4 to 27 fermions held together by a Yukawa potential in two dimensions

N identical fermions move in the two-dimensional continuum at zero total momentum, with H = Σpᵢ²/2m + Σv(rᵢⱼ) over all pairs and v(r) = −exp(−0.05r)/r. Units are ħ = m = 1. They have two spin states. Bound the bottom E of the spectrum when these hold 3 + 1, 5 + 4, 6 + 6 or 15 + 12 particles.

Bounds are rounded outwards (lower ones down, upper ones up), with each boson energy in the summary rounded up. Gaps come from the printed numbers.

Pairs. At zero total momentum H is the sum over pairs of ap² + v with a = 2/N (Hall–Post), so an even pair is above that operator's lowest even level, and an odd pair above its lowest odd one (0 if there is none). Even pairs outnumber odd ones by at most Σ(column − row) over the Young diagram whose columns are the spin populations.
Stars. H is also half the sum, over each choice of a central particle, of the others moving independently around it in ap² + v with a = 1/(N − 1) (Lévy-Leblond). They must fill its levels by Pauli's rule. Let Fₙ be the sum of the lowest n states; labels such as 1p count the levels within a partial wave. A spin state with n particles then contributes [(N − n)Fₙ + nFₙ₋₁]/2.
Upper bounds come from determinants of oscillator orbitals, the lowest being exp(−r²/2s), filled in the order x, y, xx, xy, …. With Q quanta, their internal kinetic energy is (Q + (N − 1))/2s, and their potential energy is a sum of Talmi integrals Iₖ, the means of v in the densities r²ᵏ exp(−r²/2s). As v is concave in r², any tangent α + λr² lies above it, and that solvable problem bounds E from the same side (envelope theory).

N = 3 + 1. At a = 1/2 the even and odd levels are at least −1.951 and −0.176. The diagram gives −2, so at least 4 of the 6 pairs are odd, and E ≥ 2 × (−1.951) + 4 × (−0.176) ≥ −4.61. At a = 1/3 the lowest states are at or above −2.951 (1s), −0.287 (2s) and −0.286 (1p ×2), so E ≥ 0.5 F₃ + 1.5 F₂ + 1.5 F₁ = 0.5 × (−3.524) + 1.5 × (−3.238) + 1.5 × (−2.951) ≥ −11.05. The determinant has Q = 2 and ⟨H⟩ = 2.5/s + 2I₀ + 4I₁. At s = 0.999, I₀, I₁, … ≈ −1.2055, −0.57924, so ⟨H⟩ ≈ 2.503 − 4.728 and E ≤ −2.22. The tangent at r = 2.8 has α ≈ −0.48746 and λ ≈ 0.022574, so E ≤ 6α + 5√(8λ) ≤ −0.79.

N = 5 + 4. At a = 2/9 the even and odd levels are at least −4.451 and −0.452. The diagram gives −12, so at least 24 of the 36 pairs are odd, and E ≥ 12 × (−4.451) + 24 × (−0.452) ≥ −64.3. At a = 1/8 the lowest states are at or above −7.951 (1s), −0.840 (2s, 1p ×2) and −0.273 (3s), so E ≥ 2 F₅ + 5 F₄ + 2 F₃ = 2 × (−10.744) + 5 × (−10.471) + 2 × (−9.631) ≥ −93.2. The determinant has Q = 10 and ⟨H⟩ = 9/s + (567/64)I₀ + (333/16)I₁ − (99/32)I₂ + (117/16)I₃ + (135/64)I₄. At s = 0.471, I₀, I₁, … ≈ −1.777, −0.8647, −0.6368, −0.5230, −0.4519, so ⟨H⟩ ≈ 19.1 − 36.5 and E ≤ −17.4. The tangent at r = 2.26 has α ≈ −0.6151 and λ ≈ 0.04306, so E ≤ 36α + 18√(18λ) ≤ −6.2.

N = 6 + 6. At a = 1/6 the even and odd levels are at least −5.951 and −0.618. The diagram gives −24, so at least 45 of the 66 pairs are odd, and E ≥ 21 × (−5.951) + 45 × (−0.618) ≥ −152.8. At a = 1/11 the lowest states are at or above −10.951 (1s), −1.174 (2s), −1.173 (1p ×2), −0.393 (3s) and −0.392 (2p ×2), so E ≥ 6 F₆ + 6 F₅ = 6 × (−15.256) + 6 × (−14.864) ≥ −180.8. The determinant has Q = 16 and ⟨H⟩ = 13.5/s + 14I₀ + 38I₁ − 10I₂ + 18I₃ + 6I₄. At s = 0.349, I₀, I₁, … ≈ −2.0724, −1.0121, −0.74726, −0.61494, −0.53231, so ⟨H⟩ ≈ 38.68 − 74.26 and E ≤ −35.5. The tangent at r = 2.02 has α ≈ −0.6938 and λ ≈ 0.06037, so E ≤ 66α + 27√(24λ) ≤ −13.2.

N = 15 + 12. At a = 2/27 the even and odd levels are at least −13.46 and −1.46. The diagram gives −159, so at least 255 of the 351 pairs are odd, and E ≥ 96 × (−13.46) + 255 × (−1.46) ≥ −1665. At a = 1/26 the lowest states are at or above −25.96 (1s), −2.84 (2s, 1p ×2), −1.00 (3s, 2p ×2, 1d ×2) and −0.49 (4s, 3p ×2, 2d ×2, 1f ×2), so E ≥ 6 F₁₅ + 7.5 F₁₄ + 7.5 F₁₂ + 6 F₁₁ = 6 × (−42.42) + 7.5 × (−41.93) + 7.5 × (−40.95) + 6 × (−40.46) ≥ −1119. The determinant has Q = 68 and ⟨H⟩ = 47/s + ⟨V⟩. At s = 0.214, ⟨H⟩ ≈ 219.6 − 422.5 and E ≤ −202. The tangent at r = 1.94 has α ≈ −0.7244 and λ ≈ 0.06818, so E ≤ 351α + 94√(54λ) ≤ −73.

Summary. The first bound puts every pair in the even level. The gap is between the best lower bound and the upper one, relative to the size of the lower bound.
N | no Pauli rule | parity | stars | upper bound | gap
3 + 1 | −11.71 | −4.61 | −11.05 | −2.22 | 52% (parity)
5 + 4 | −160.3 | −64.3 | −93.2 | −17.4 | 73% (parity)
6 + 6 | −392.8 | −152.8 | −180.8 | −35.5 | 77% (parity)
15 + 12 | −4725 | −1665 | −1119 | −202 | 82% (stars)
Subtracting the energy of a Gaussian state of as many bosons proves that antisymmetry costs at least −4.61 + 9.12 = 4.51 for N = 4, −64.3 + 125.4 = 61.1 for N = 9, −152.8 + 307.7 = 154.9 for N = 12 and −1119 + 3704 = 2585 for N = 27.